Gap of a frustration-free condensate with 3 modes

N bosons with annihilators a, b, c have the Hamiltonian H/N, where H = B₁†B₁ + B₂†B₂ + B₃†B₃ + B₄†B₄ + B₅†B₅ + B₆†B₆ and
B₁ = a² − 2ab
B₂ = a² − 4b²
B₃ = ab − ac
B₄ = ab − 2b²
B₅ = b² − bc
B₆ = b² − c²
Bound the least nonzero level Δ as N → ∞.

All bounds are rounded outwards (lower ones down, upper ones up). The percentage width comes from the printed bounds.

H is a sum of positive terms hᵢⱼ, one for each pair of particles. On monomials in the creation operators it acts by differentiation, and is an integer matrix. Two particles: H = [[4,−2,0,−8,0,0], [−4,6,−1,−4,0,0], [0,−1,1,0,0,0], [−8,−2,0,44,−1,−2], [0,0,0,−2,1,0], [0,0,0,−2,0,2]] on a²,ab,ac,b²,bc,c². So a pair term has norm at most 229/5.

Upper bounds. A condensate φ on which every B vanishes has zero energy. Move one boson to an eigenvector of the weighted sum of ∇B∇Bᵀ/|φ|². That state is an eigenstate of H/N up to an error of order 1/√N, so each nonzero eigenvalue x is at least Δ. For example, by amplitudes a:b:c,
2:1:1 has [[7,−14,0], [−14,31,−3], [0,−3,3]]/2, x(2x² − 41x + 63) = 0, so Δ ≤ (41 − √1177)/4 ≤ 1.67315.

Lower bounds. H² sums products of pair terms that coincide (≥ 0), share one particle (T) or are disjoint (R ≥ 0). If T + tR ≥ κH for n particles and some fixed t, averaging over the n-subsets of N particles gives T + tR(n − 3)/(N − 3) ≥ κH(N − 2)/(n − 2). For large N the left side is at most H², so Δ ≥ κ/(n − 2). For n = 3, κ is the least generalized eigenvalue away from the zero mode. On the class of connected states on which H acts:
a³,a²b,a²c,ab²,abc,ac²,b³,b²c,bc²,c³: H = [[12,−4,0,−8,0,0,0,0,0,0], [−12,16,−2,−8,0,0,−24,0,0,0], [0,−2,6,0,−2,0,0,−8,0,0], [−24,−8,0,56,−2,−2,−12,0,0,0], [0,0,−4,−4,8,−2,0,−4,0,0], [0,0,0,−2,−1,4,0,0,0,0], [0,−8,0,−4,0,0,132,−2,−2,0], [0,0,−8,0,−2,0,−6,46,−2,−6], [0,0,0,0,0,0,−6,−2,4,0], [0,0,0,0,0,0,0,−2,0,6]], T = [[120,−40,4,−136,8,0,192,0,0,0], [−120,370,−30,−208,14,8,−2328,48,32,0], [12,−30,20,20,−8,0,96,−32,0,0], [−408,−208,20,1332,−74,−24,−1560,24,16,0], [48,28,−16,−148,32,−6,60,−16,0,0], [0,8,0,−24,−3,10,24,0,0,0], [192,−776,32,−520,10,8,11646,−262,−176,12], [0,48,−32,24,−8,0,−786,196,−2,−36], [0,32,0,16,0,0,−528,−2,18,0], [0,0,0,0,0,0,12,−12,0,24]], κ = 1.293
So Δ ≥ 1.29.

Lower bounds on Δ as n grows. Knabe's version uses only the n-particle gap ε and the pair term's norm, and the other columns are κ/(n − 2):
n | largest matrix | gap ε of H ≥ | Knabe (ε − 229/5)/(n − 2) | t = 0 | t = 1 | t = 100 | seconds
3 | 10 | 3.148 | none | 1.29 | 1.29 | 1.29 | 0.03
4 | 15 | 4.891 | none | 1.41 | 1.51 | 1.6677 | 0.03
5 | 21 | 6.583 | none | 1.45 | 1.573 | 1.6710 | 0.02
7 | 36 | 9.944 | none | 1.49 | 1.617 | 1.67219 | 0.03
10 | 66 | 14.97 | none | 1.52 | 1.639 | 1.67262 | 0.04
15 | 136 | 23.34 | none | 1.54 | 1.653 | 1.67284 | 0.1
25 | 351 | 40.07 | none | 1.56 | 1.662 | 1.67296 | 0.7

So 1.67296 ≤ Δ ≤ 1.67315, a width of 0.011% of the upper bound. A worst state (uncertified) at n = 25, t = 100 has mean composition 65:16:19%, against 67:17:17% (100% in all before rounding) for the best condensate above.